Testing eleven moments of three boson modes

The a are boson annihilation operators. Does any state have these means?
  (a) ⟨a₂⟩ = −0.26, ⟨a₁a₃²⟩ = 0.6, ⟨a₁†a₁⟩ = 0, ⟨a₂a₃²⟩ = 0.6, ⟨a₂†a₁⟩ = −0.12, ⟨a₂†a₂⟩ = 0.68, ⟨a₂†²a₁⟩ = 0.24, ⟨a₁†a₁a₂⟩ = −0.34, ⟨a₃†²a₃²⟩ = 0.7, ⟨a₂†a₁a₃²⟩ = 0.2, ⟨a₁†a₂†a₁a₂⟩ = 0.22
  (b) ⟨a₂⟩ = 0.28, ⟨a₁a₃²⟩ = 0, ⟨a₁†a₁⟩ = 0.4, ⟨a₂a₃²⟩ = 0, ⟨a₂†a₁⟩ = −0.04, ⟨a₂†a₂⟩ = 0.72, ⟨a₂†²a₁⟩ = 0.08, ⟨a₁†a₁a₂⟩ = 0.04, ⟨a₃†²a₃²⟩ = 0.16, ⟨a₂†a₁a₃²⟩ = 0, ⟨a₁†a₂†a₁a₂⟩ = 0.04
  (c) ⟨a₂⟩ = 0, ⟨a₁a₃²⟩ = 0.1, ⟨a₁†a₁⟩ = 0.9, ⟨a₂a₃²⟩ = 0.4, ⟨a₂†a₁⟩ = −0.6, ⟨a₂†a₂⟩ = 0.2, ⟨a₂†²a₁⟩ = 0.1, ⟨a₁†a₁a₂⟩ = 0.4, ⟨a₃†²a₃²⟩ = 0.2, ⟨a₂†a₁a₃²⟩ = −0.1, ⟨a₁†a₂†a₁a₂⟩ = 0.4
  (d) ⟨a₂⟩ = 0.5, ⟨a₁a₃²⟩ = 0.1, ⟨a₁†a₁⟩ = 0.1, ⟨a₂a₃²⟩ = 0.4, ⟨a₂†a₁⟩ = 0.2, ⟨a₂†a₂⟩ = 0.3, ⟨a₂†²a₁⟩ = 0.6, ⟨a₁†a₁a₂⟩ = 0, ⟨a₃†²a₃²⟩ = 1.3, ⟨a₂†a₁a₃²⟩ = −0.2, ⟨a₁†a₂†a₁a₂⟩ = 0.1

(a) For A = x₁·a₁† + x₂·a₂† + x₃·a₁†a₂ + x₄·a₃² with real x, every state has ⟨A†A⟩ = xᵀMx ≥ 0. Here Mᵢⱼ is the real part of ⟨Oᵢ†Oⱼ⟩, for the operators O in A. The given means are real, so the adjoint of each operator has the same mean:
  M₁₁ = 1 + ⟨a₁†a₁⟩; M₁₂ = ⟨a₂†a₁⟩; M₁₃ = ⟨a₂⟩ + ⟨a₁†a₁a₂⟩; M₁₄ = ⟨a₁a₃²⟩
  M₂₂ = 1 + ⟨a₂†a₂⟩; M₂₃ = ⟨a₂†²a₁⟩; M₂₄ = ⟨a₂a₃²⟩
  M₃₃ = ⟨a₂†a₂⟩ + ⟨a₁†a₂†a₁a₂⟩; M₃₄ = ⟨a₂†a₁a₃²⟩
  M₄₄ = ⟨a₃†²a₃²⟩
With the given numbers, M = [[1, −0.12, −0.6, 0.6], [−0.12, 1.68, 0.24, 0.6], [−0.6, 0.24, 0.9, 0.2], [0.6, 0.6, 0.2, 0.7]]. No principal 2 × 2 minor is negative. Completing squares,
  50xᵀMx = (5/7)(6x₁ + 6x₂ + 2x₃ + 7x₄)² + (3/238)(−37x₁ + 68x₂ + 4x₃)² + (1/8126)(239x₁ − 1248x₃)² − (35785/239)x₃².

The squared forms are independent, so a negative coefficient makes xᵀMx negative for some x, and no state has these means. For example, A = a₁† + a₁†a₂ − a₃² demands 1 + 2⟨a₂⟩ + ⟨a₁†a₁⟩ + ⟨a₂†a₂⟩ − 2⟨a₁a₃²⟩ + 2⟨a₁†a₁a₂⟩ − 2⟨a₂†a₁a₃²⟩ + ⟨a₁†a₂†a₁a₂⟩ + ⟨a₃†²a₃²⟩ ≥ 0, but 1 + 2·(−0.26) + 0.68 − 2·0.6 + 2·(−0.34) − 2·0.2 + 0.22 + 0.7 = −0.2.

(b) With the given numbers, M = [[1.4, −0.04, 0.32, 0], [−0.04, 1.72, 0.08, 0], [0.32, 0.08, 0.76, 0], [0, 0, 0, 0.16]]. Completing squares,
  25xᵀMx = 4x₄² + (1/19)(8x₁ + 2x₂ + 19x₃)² + (1/11419)(601x₁ − 35x₂)² + (25652/601)x₂².

No square has a negative coefficient, which proves nothing by itself. But the means are those of (a₁† + 3a₂† + a₁†a₂† + 2a₁†a₃† − a₁†² − 2a₂†a₃† + a₂†² + a₃†²)|0⟩, of squared norm 25.

(c) With the given numbers, M = [[1.9, −0.6, 0.4, 0.1], [−0.6, 1.2, 0.1, 0.4], [0.4, 0.1, 0.6, −0.1], [0.1, 0.4, −0.1, 0.2]]. Completing squares,
  10xᵀMx = (1/2)(x₁ + 4x₂ − x₃ + 2x₄)² + (1/4)(−8x₁ + 4x₂ + 3x₃)² + (1/10)(5x₁ + 21x₃)² − (817/20)x₃².

No state has these means: A = a₁† + a₂† − a₁†a₂ − 2a₃² demands 2 − 2⟨a₂⟩ + 2⟨a₂†a₁⟩ + ⟨a₁†a₁⟩ + 2⟨a₂†a₂⟩ − 2⟨a₂†²a₁⟩ − 4⟨a₁a₃²⟩ − 2⟨a₁†a₁a₂⟩ − 4⟨a₂a₃²⟩ + 4⟨a₂†a₁a₃²⟩ + ⟨a₁†a₂†a₁a₂⟩ + 4⟨a₃†²a₃²⟩ ≥ 0, but 2 + 2·(−0.6) + 0.9 + 2·0.2 − 2·0.1 − 4·0.1 − 2·0.4 − 4·0.4 + 4·(−0.1) + 0.4 + 4·0.2 = −0.1.

(d) With the given numbers, M = [[1.1, 0.2, 0.5, 0.1], [0.2, 1.3, 0.6, 0.4], [0.5, 0.6, 0.4, −0.2], [0.1, 0.4, −0.2, 1.3]]. Completing squares,
  10xᵀMx = (1/4)(5x₁ + 6x₂ + 4x₃ − 2x₄)² + (1/16)(−11x₁ + 8x₂ + 14x₄)² − (1/16)(−105x₁ + 2x₄)² + (2745/4)x₁².

No state has these means: A = a₁† + a₂† − 2a₁†a₂ − a₃² demands 2 − 4⟨a₂⟩ + 2⟨a₂†a₁⟩ + ⟨a₁†a₁⟩ + 5⟨a₂†a₂⟩ − 4⟨a₂†²a₁⟩ − 2⟨a₁a₃²⟩ − 4⟨a₁†a₁a₂⟩ − 2⟨a₂a₃²⟩ + 4⟨a₂†a₁a₃²⟩ + 4⟨a₁†a₂†a₁a₂⟩ + ⟨a₃†²a₃²⟩ ≥ 0, but 2 − 4·0.5 + 2·0.2 + 0.1 + 5·0.3 − 4·0.6 − 2·0.1 − 2·0.4 + 4·(−0.2) + 4·0.1 + 1.3 = −0.5.